Bounds on ground-state correlations in the spinless t–V model on a chain with triangles, pentagons and four sites per cell at n = 1/2

Spinless fermions move on an infinite one-dimensional lattice with sites A, B, C and D in each cell. Each cell's bonds, with the far end's cell offset in brackets, are of five types:
  α: A–D
  β: B–D, B–D(1)
  γ: C–D
  δ: A–A(1)
  ζ: B–B(1)
Coordination numbers are 3 for A, 4 for B and D, and 1 for C.

  H = Σ_bonds [−t T_ij + V q_i q_j],

with T_ij = c†_i c_j + h.c. and q_i = n_i − ½. Here t = 1 and V = 6. There are n = 1/2 fermions per site, or 2 per cell, and e is the ground-state energy per site. What can be proved about ⟨q(B0) q(D0)⟩ and ⟨T(B0,D0)⟩ and about other local means, in any ground state averaged over the translations and point symmetries of H? Sites are named by position, so B1 is site B of cell 1.

Bounds and proved ranges are rounded outwards (lower ends down, upper ends up), and a tiny safety margin can shift even round values. Percentages and ratios come from the printed numbers.

The state's expectation values (moments) have the given density, and obey four more kinds of constraint. Minimizing and maximizing a mean over all symmetric moments that do so is a semidefinite program, whose dual certifies the range.

Positivity: ⟨O†O⟩ ≥ 0 for every O on one bond, and for all linear combinations of the following. Operators are taken from windows: those of radius 0 to 3, counted in bonds, around the site A0 hold 1, 4, 11 and 19 sites. The largest supplies c_i. That of radius 2 supplies n_i; c†_i c_j; c_i c_j; q_i c_j. Here a pair i, j is a bond. Adjoints are included. Positivity is also imposed for all O on the sites A0 B0 A1 B1 C1 D1. These involve 724 moments and give e ≥ −1.820.

Energy: a ground state lies below every trial state. Uncorrelated sites, filled at random, have energy 0. A Hartree–Fock state in a doubled cell (densities that differ by up to 0.95 on equivalent sites) gives e ≤ −1.697. Matrix-product states of bond dimension 16 and 40 give e ≤ −1.709 and −1.710. So the moments' energy is held below −1.710.

Stationarity: ⟨[H, O]⟩ = 0 for every number-conserving O. A search among O of low degree gave 22 independent equations with no new moments, raising the bound to −1.812. Of four simple examples, the three most violated without stationarity follow.
O = c†_i c_j − h.c., with i = D0, j = B0, gives after merging equivalent terms
  −2⟨q(B0)⟩ + 2⟨q(D0)⟩ − ⟨T(A0,B0)⟩ − ⟨T(B0,C0)⟩ + ⟨T(B0,D0)⟩ − ⟨T(B0,B1)⟩ + ⟨T(D0,B1)⟩ + ⟨T(D0,D1)⟩ + 6⟨q(A0) T(B0,D0)⟩ + 6⟨q(C0) T(B0,D0)⟩ − 6⟨q(B1) T(B0,D0)⟩ − 6⟨q(D0) T(B0,D1)⟩ = 0.
From the best trial state's unrounded means these terms are about 0.0223, −0.0187, 0.0104, 0.0335, 0.1689, −0.3889, −0.0202, −0.0176, 0.1351, 0.1901, −0.0251 and −0.0895, with sum 0.0003. Without stationarity, the moments found at the lowest and highest ⟨q(B0) q(D0)⟩ make it 0.29 and −0.28.
O = q_k c†_i c_j − h.c., with i = D0, j = A0, k = C0, gives after merging equivalent terms
  −2⟨q(A0) q(C0)⟩ + 1.5⟨T(A0,D0)⟩ + 2⟨q(C0) q(D0)⟩ − 2⟨q(C0) T(A0,B0)⟩ − ⟨q(D0) T(A0,C0)⟩ + 2⟨q(C0) T(D0,A1)⟩ + 12⟨q(B0) q(C0) T(A0,D0)⟩ − 12⟨q(C0) q(A1) T(A0,D0)⟩ = 0.
From the best trial state's unrounded means these terms are about −0.37, 0.27, −0.46, 0.01, 0.03, 0.02, 0.002 and 0.50, which cancel to two decimals. Without stationarity, the moments found at the lowest and highest ⟨q(B0) q(D0)⟩ make it 0.16 and 0.10.
O = c†_i c_j − h.c., with i = D0, j = A0, gives after merging equivalent terms
  −2⟨q(A0)⟩ + 2⟨q(D0)⟩ − 2⟨T(A0,B0)⟩ − ⟨T(A0,C0)⟩ + 2⟨T(D0,A1)⟩ + 12⟨q(B0) T(A0,D0)⟩ + 6⟨q(C0) T(A0,D0)⟩ − 12⟨q(A1) T(A0,D0)⟩ = 0.
From the best trial state's unrounded means these terms are about −0.00026, −0.01868, 0.02082, −0.00575, −0.00146, −0.00528, 0.00498 and 0.00564, with sum 0.00001. Without stationarity, the moments found at the lowest and highest ⟨q(B0) q(D0)⟩ make it 0.09 and −0.02.

Stability: the state is a ground state of H − μN for some chemical potential μ, so ⟨O†[H − μN, O]⟩ ≥ 0. This is imposed for linear combinations of one-site operators from the window of radius 2. Since μ is unknown, they have to conserve N. For Hermitian O it is the sum rule ⟨[O, [H, O]]⟩ ≥ 0:
  O = q(B0) gives 2⟨T(B0,D0)⟩ + 2⟨T(B0,B1)⟩ ≥ 0.

The table has the proved ranges as constraints are added, and then as some are weakened again.
constraints | ⟨q(B0) q(D0)⟩ | ⟨T(B0,D0)⟩ | seconds
single bonds and energy | −0.250 to 0.250 | −1.000 to 1.000 | 0.1
positivity and energy | −0.108 to 0.012 | −0.095 to 0.465 | 3
+ stationarity | −0.106 to 0.010 | −0.044 to 0.393 | 3
+ stability | −0.106 to 0.010 | −0.044 to 0.393 | 4
all four, with the mean-field ceiling −1.697 | −0.112 to 0.013 | −0.055 to 0.408 | 4
no energy ceiling | −0.250 to 0.250 | −0.107 to 0.646 | 3
no energy ceiling and no stability | −0.250 to 0.250 | −0.646 to 0.646 | 3
For ⟨q(B0) q(D0)⟩, stationarity narrows the range by 3.3%. With no ceiling it is 4.3 times as wide. For ⟨T(B0,D0)⟩, stationarity narrows the range by 22%. With no ceiling it is 1.7 times as wide, and there stability cuts 42% of the range.

With all constraints, the proved ranges are these, beside uncertified values.
mean | bonds apart | proved range | best trial state | mean field
⟨q(A0)⟩ | 0 | −0.092 to 0.094 | 0.0001 | 0.0001
⟨q(C0)⟩ | 0 | −0.169 to 0.213 | 0.020 | 0.002
⟨q(B0)⟩ | 0 | −0.121 to 0.099 | −0.011 | −0.006
⟨q(D0)⟩ | 0 | −0.192 to 0.174 | −0.009 | 0.003
⟨T(B0,D0)⟩ | 1 | −0.044 to 0.393 | 0.169 | 0.144
⟨T(C0,D0)⟩ | 1 | −0.001 to 0.840 | 0.561 | 0.521
⟨T(B0,B1)⟩ | 1 | 0.021 to 0.696 | 0.389 | 0.296
⟨T(A0,D0)⟩ | 1 | −0.006 to 0.394 | 0.183 | 0.186
⟨T(A0,A1)⟩ | 1 | −0.052 to 0.574 | 0.197 | 0.174
⟨T(A0,C0)⟩ | 2 | −0.191 to 0.199 | 0.006 | 0.001
⟨q(B0) q(D0)⟩ | 1 | −0.106 to 0.010 | −0.022 | −0.008
⟨q(C0) q(D0)⟩ | 1 | −0.247 to −0.149 | −0.232 | −0.235
⟨q(A0) q(A1)⟩ | 1 | −0.247 to −0.115 | −0.229 | −0.233
⟨q(B0) q(B1)⟩ | 1 | −0.244 to −0.029 | −0.177 | −0.207
⟨q(A0) q(D0)⟩ | 1 | −0.236 to −0.076 | −0.181 | −0.196
⟨q(D0) q(D1)⟩ | 2 | −0.231 to 0.126 | −0.129 | −0.156

The ranges prove, for instance, ⟨q(B0) q(D0)⟩ > ⟨q(C0) q(D0)⟩ and ⟨q(B0) q(D0)⟩ > ⟨q(A0) q(A1)⟩. They exclude none of the mean-field values. The energy itself is known to 6.0% of the 1.710 gained over the uncorrelated sites: −1.812 ≤ e ≤ −1.710.